Zero-point energy of ²⁷Al⁷⁵As from local energies

The ³Π state of ²⁷Al⁷⁵As, not rotating and with electron spin ignored, is modelled in cm⁻¹ on the whole line by

H = −1.912 d²/dx² + V, V = 17650y² + 300y³ + 600y⁴, y = 1 − e⁻ˣ < 1.

Here x = 1.5(r − 2.321) for a bond length r in Å, and the reduced mass 19.837 u gives the kinetic coefficient K = 1.912. V was fitted to B3LYP/def2-TZVPP energies from 2.08 to 2.70 Å (rms error 2 cm⁻¹ about its unrounded minimum) and made to keep a single well outside that range; the rounded numbers define H.

Enclose the lowest eigenvalue E₀, and test the spectroscopic formulas for ²⁷Al⁷⁵As against it. All claims are about this model, not about experiment.

Bounds, including any figure marked "at least", are rounded outwards (lower ones down, upper ones up). Slacks and percentages come from the printed numbers.

Expanding, V = 17650(x² − 0.983x³ + 0.5918x⁴ + …). Perturbation theory then gives levels Y₀₀ + ωₑ(v + ½) − ωₑxₑ(v + ½)², with ωₑ = 2√(1.912·17650) = 367.406042, ωₑxₑ = 1.766792 and Dunham's constant Y₀₀ = 0.020191.

A Morse curve D(y − η)² has levels (2v + 1)√(KD)(1 − η) − K(v + ½)². With D = 17612.5 and η = 0, V minus that curve is about 37.5y² + 300y³ + 600y⁴, which is at least −0.001 (lowest at y = −0.250). So

E₀ ≥ √(1.912·17612.5) − 1.912/4 − 0.001 ≥ 183.02.

For A = d/dx + W(y), H = K A†A + U with U = V − KW² + K(1 − y)dW/dy, so E₀ ≥ min U. A linear W repeats the Morse comparison. A term wy² in W would cancel the 300y³ at w ≈ 0.816, and keeps U bounded below for |w| < √(600/1.912) = 17.7. Take

W = −0.4915 + 96.09y + 0.82y²,
U ≈ 183.2622 + 0.01237y − 5.641y² − 1.307y³ + 598.7y⁴.

U has minima 183.2485 at y = −0.068 and 183.2493 at y = 0.069, so E₀ ≥ 183.248. That removes 87% of the Morse bound's slack. It is still 0.033 under the best upper bound below, 183.2813325. In an uncertified grid solution the discarded K⟨A†A⟩ accounts for 1.7×10⁻⁵ cm⁻¹, and the rest is the mean of U above the bound.

From above, take φ = exp(−95.61x − 96.1e⁻ˣ). Integrating by parts, 192.2⟨yⁿ⁺¹⟩ = (0.98 − n)⟨yⁿ⟩ + n⟨yⁿ⁻¹⟩, so ⟨y⟩ = 0.005099, ⟨y²⟩ = 0.00520238305, ⟨y³⟩ = 2.5449×10⁻⁵ and ⟨y⁴⟩ = 8.09352×10⁻⁵. The kinetic energy is 1.912·95.61/2, and

E₀ ≤ ⟨H⟩ ≈ 91.4031600 + 91.8220609 + 0.0076347 + 0.0485611, at most 183.281417.

The local energy Hφ/φ ≈ 183.284 − 3.675y − 7.722y² + 300y³ + 600y⁴ has variance σ² = 0.076424. Also V ≥ 17600y², which puts E₁ above 546. Temple's inequality, E₀ ≥ ⟨H⟩ − σ²/(E₁ − ⟨H⟩), then lowers ⟨H⟩ by 0.076424/(546 − 183.281417) ≈ 0.0002107, to E₀ ≥ 183.281205.

Now multiply φ by a polynomial F(y). Any positive ψ gives Barta's bound E₀ ≥ min Hψ/ψ, which is the factorization with W = −ψ′/ψ; a linear program chooses F for it. Temple's bound uses the F of lowest energy (Ritz's). Each slack is the distance below 183.2813325, relative to the anharmonic shift |E₀ − ωₑ/2| = 0.422.

degree ≤ | Barta | slack | Temple | slack | Ritz (upper) | time
0 | 179.61 | 870% | 183.281205 | 0.030% | 183.281417 | 200 ms
2 | 183.09 | 45% | 183.28119 | 0.034% | 183.281402 | 400 ms
4 | 183.233 | 11% | 183.2813316 | 0.00021% | 183.2813327 | 500 ms
6 | 183.2800 | 0.32% | 183.2813324 | 2.4×10⁻⁵% | 183.2813325 | 700 ms
8 | 183.281288 | 0.011% | 183.2813324 | 2.4×10⁻⁵% | 183.2813325 | 1.2 s

Barta's certificate for degree ≤ 6 is F = 1 + 0.001694y + 0.00106y² − 0.2662y³ − 0.61y⁴ − 0.425y⁵ + 0.3y⁶. Its local energy dips to 183.28013 at y = −0.143, 183.28007 at y = −0.015 and 183.28007 at y = 0.108, while φ has an rms width of 0.072 in y. Sturm's theorem shows that neither F nor (H − 183.28)(Fφ)/φ has a root with y ≤ 1.

Barta's bound passes Temple's for φ alone at degree 8. For ²⁷Al⁷⁵As the best enclosure is 183.2813324 ≤ E₀ ≤ 183.2813325 cm⁻¹. Hence ωₑ/2 = 183.703 is too high by at least 0.42, ωₑ/2 − ωₑxₑ/4 = 183.2613 is too low by at least 0.020 and ωₑ/2 − ωₑxₑ/4 + Y₀₀ = 183.281514 is too high by at least 0.00018.

Gaps and ratios use the printed bounds unless stated. Intermediate decimals and uncertified values are each rounded from full precision. The final lower bound is the table's at degree 6, and the worked certificates are lower rungs.